Charge transfer with three strictly correlated electrons on 7 sites of a triangular lattice

A finite lattice model has three electrons, at most one per site. Along two unit vectors at 60°, the sites are A (1,0), B (0,1), C (1,2), D (4,0), E (3,1), F (4,1), G (3,2):

   A     D
  B     E F
     C   G

The screened pair energy 120 exp(−r/2)/r is rounded to w = 73, 29, 22, 12, 9, 6, 5, 4 at squared distances r² = 1, 3, 4, 7, 9, 12, 13, 16. For 0 ≤ x ≤ 0.5 the mean occupations are ρ = A 0.2 + x, B 0.5 − x, C 1 − x, D 0.2 + x, E 0.5 − x, F 0.2 + x, G 0.4. A plan is a mixture of configurations (lists of occupied sites) with these means, and V(x) is the least mean repulsion of any plan.

The pair energies are
   B  C  D  E  F  G
A 73 22  9 12  5  6
B    29  5  9  4  5
C       12 29 12 22
D          73 73 29
E             73 73
F                73

Lower bounds. For a potential u on the sites, let c be the least of repulsion minus summed u over the 35 configurations. Averaging over a plan gives V(x) ≥ c + Σ u_i ρ_i(x), a line of slope u_A + u_D + u_F − u_B − u_C − u_E. Each u below is optimal at the stated x, and a configuration that attains c is in brackets.
1. At x = 0, u = (0, 6, 43, 13, 74, 52, 63) has c = 39 − 95 = −56 (ACF) and Σuρ = 121.2 − 58x, so V ≥ 65.2 − 58x.
2. At x = 0.5, u = (5, 0, 15, 63, 66, 103, 60) has c = 39 − 123 = −84 (ACF) and Σuρ = 106.2 + 90x, so V ≥ 22.2 + 90x.
3. Lines 1 and 2 cross at x ≈ 0.29, where u = (4, 0, 24, 52, 75, 51, 27) has c = 63 − 103 = −40 (ACE) and Σuρ = 93.7 + 8x, so V ≥ 53.7 + 8x.
4. Lines 1 and 3 cross at x ≈ 0.17, where u = (0, 4, 28, 23, 71, 47, 48) has c = 63 − 99 = −36 (ACE) and Σuρ = 98.7 − 33x, so V ≥ 62.7 − 33x.
5. Lines 2 and 3 cross at x ≈ 0.38, where u = (5, 0, 24, 63, 75, 61, 27) has c = 39 − 90 = −51 (ACF) and Σuρ = 98.1 + 30x, so V ≥ 47.1 + 30x.
6. Lines 3 and 4 cross at x ≈ 0.22, where u = (0, 4, 28, 48, 71, 47, 23) has c = 63 − 99 = −36 (ACE) and Σuρ = 93.7 − 8x, so V ≥ 57.7 − 8x.
7. Lines 2 and 5 cross at x ≈ 0.42, where u = (5, 0, 24, 63, 75, 103, 69) has c = 39 − 132 = −93 (ACF) and Σuρ = 123.3 + 72x, so V ≥ 30.3 + 72x.

Upper bounds. At both ends, and wherever the highest line changes, a plan attains it:
x = 0: 0.4 BCE + 0.2 CDG + 0.1 ACF + 0.1 ACG + 0.1 BCF + 0.1 CEG costs 0.4·67 + 0.2·63 + 0.1·39 + 0.1·50 + 0.1·45 + 0.1·124 = 65.2.
Lines 1 and 4, x = 2.5/25 = 0.1: 0.3 ACF + 0.3 BCE + 0.3 CDG + 0.1 BEG costs 0.3·39 + 0.3·67 + 0.3·63 + 0.1·87 = 59.4.
Lines 4 and 6, x = 5/25 = 0.2: 0.3 ACF + 0.3 CDG + 0.1 ACE + 0.1 BCE + 0.1 BDG + 0.1 BEF costs 0.3·39 + 0.3·63 + 0.1·63 + 0.1·67 + 0.1·39 + 0.1·86 = 56.1.
Lines 6 and 3, x = 4/16 = 0.25: 0.35 ACF + 0.3 CDG + 0.1 ACE + 0.1 BDG + 0.1 BEF + 0.05 BDE costs 0.35·39 + 0.3·63 + 0.1·63 + 0.1·39 + 0.1·86 + 0.05·87 = 55.7.
Lines 3 and 5, x = 6.6/22 = 0.3: 0.4 ACF + 0.3 CDG + 0.1 AEF + 0.1 BDE + 0.1 BDG costs 0.4·39 + 0.3·63 + 0.1·90 + 0.1·87 + 0.1·39 = 56.1.
Lines 5 and 7, x = 16.8/42 = 0.4: 0.3 ACF + 0.2 ADG + 0.2 CDF + 0.1 AEF + 0.1 BDG + 0.1 CDG costs 0.3·39 + 0.2·44 + 0.2·97 + 0.1·90 + 0.1·39 + 0.1·63 = 59.1.
Lines 7 and 2, x = 8.1/18 = 0.45: 0.3 ADG + 0.3 CDF + 0.25 ACF + 0.05 AEF + 0.05 AFG + 0.05 BDG costs 0.3·44 + 0.3·97 + 0.25·39 + 0.05·90 + 0.05·84 + 0.05·39 = 62.7.
x = 0.5: 0.3 ADG + 0.3 CDF + 0.2 ACF + 0.1 ADF + 0.1 AFG costs 0.3·44 + 0.3·97 + 0.2·39 + 0.1·87 + 0.1·84 = 67.2.
Mixing neighbouring plans attains it in between, so V is exact throughout. Its greatest sag below its end-to-end chord is 10.5, and relative to that the largest gap was 73% with 2 lines, 18% with 3 or 4 and 6.0% with 5 or 6.

At a kink two potentials are optimal, so their difference stops a combination of counts n from fluctuating:
x | slope | in every optimal plan
0.1 | −58 → −33 | 25n(D) + 15n(A) + 13n(B) + 12n(E) + 10n(F) = 25, and also n(ABD) = 1
0.2 | −33 → −8 | n(D) − n(G) = 0
0.25 | −8 → 8 | n(BC) = 1
0.3 | 8 → 30 | 11n(D) + 10n(F) + n(A) = 11, and also n(AD) = 1
0.4 | 30 → 72 | n(FG) = 1
0.45 | 72 → 90 | n(CEG) = 1
For any bias b between 30 and 72, V(x) − bx is least at x = 0.4.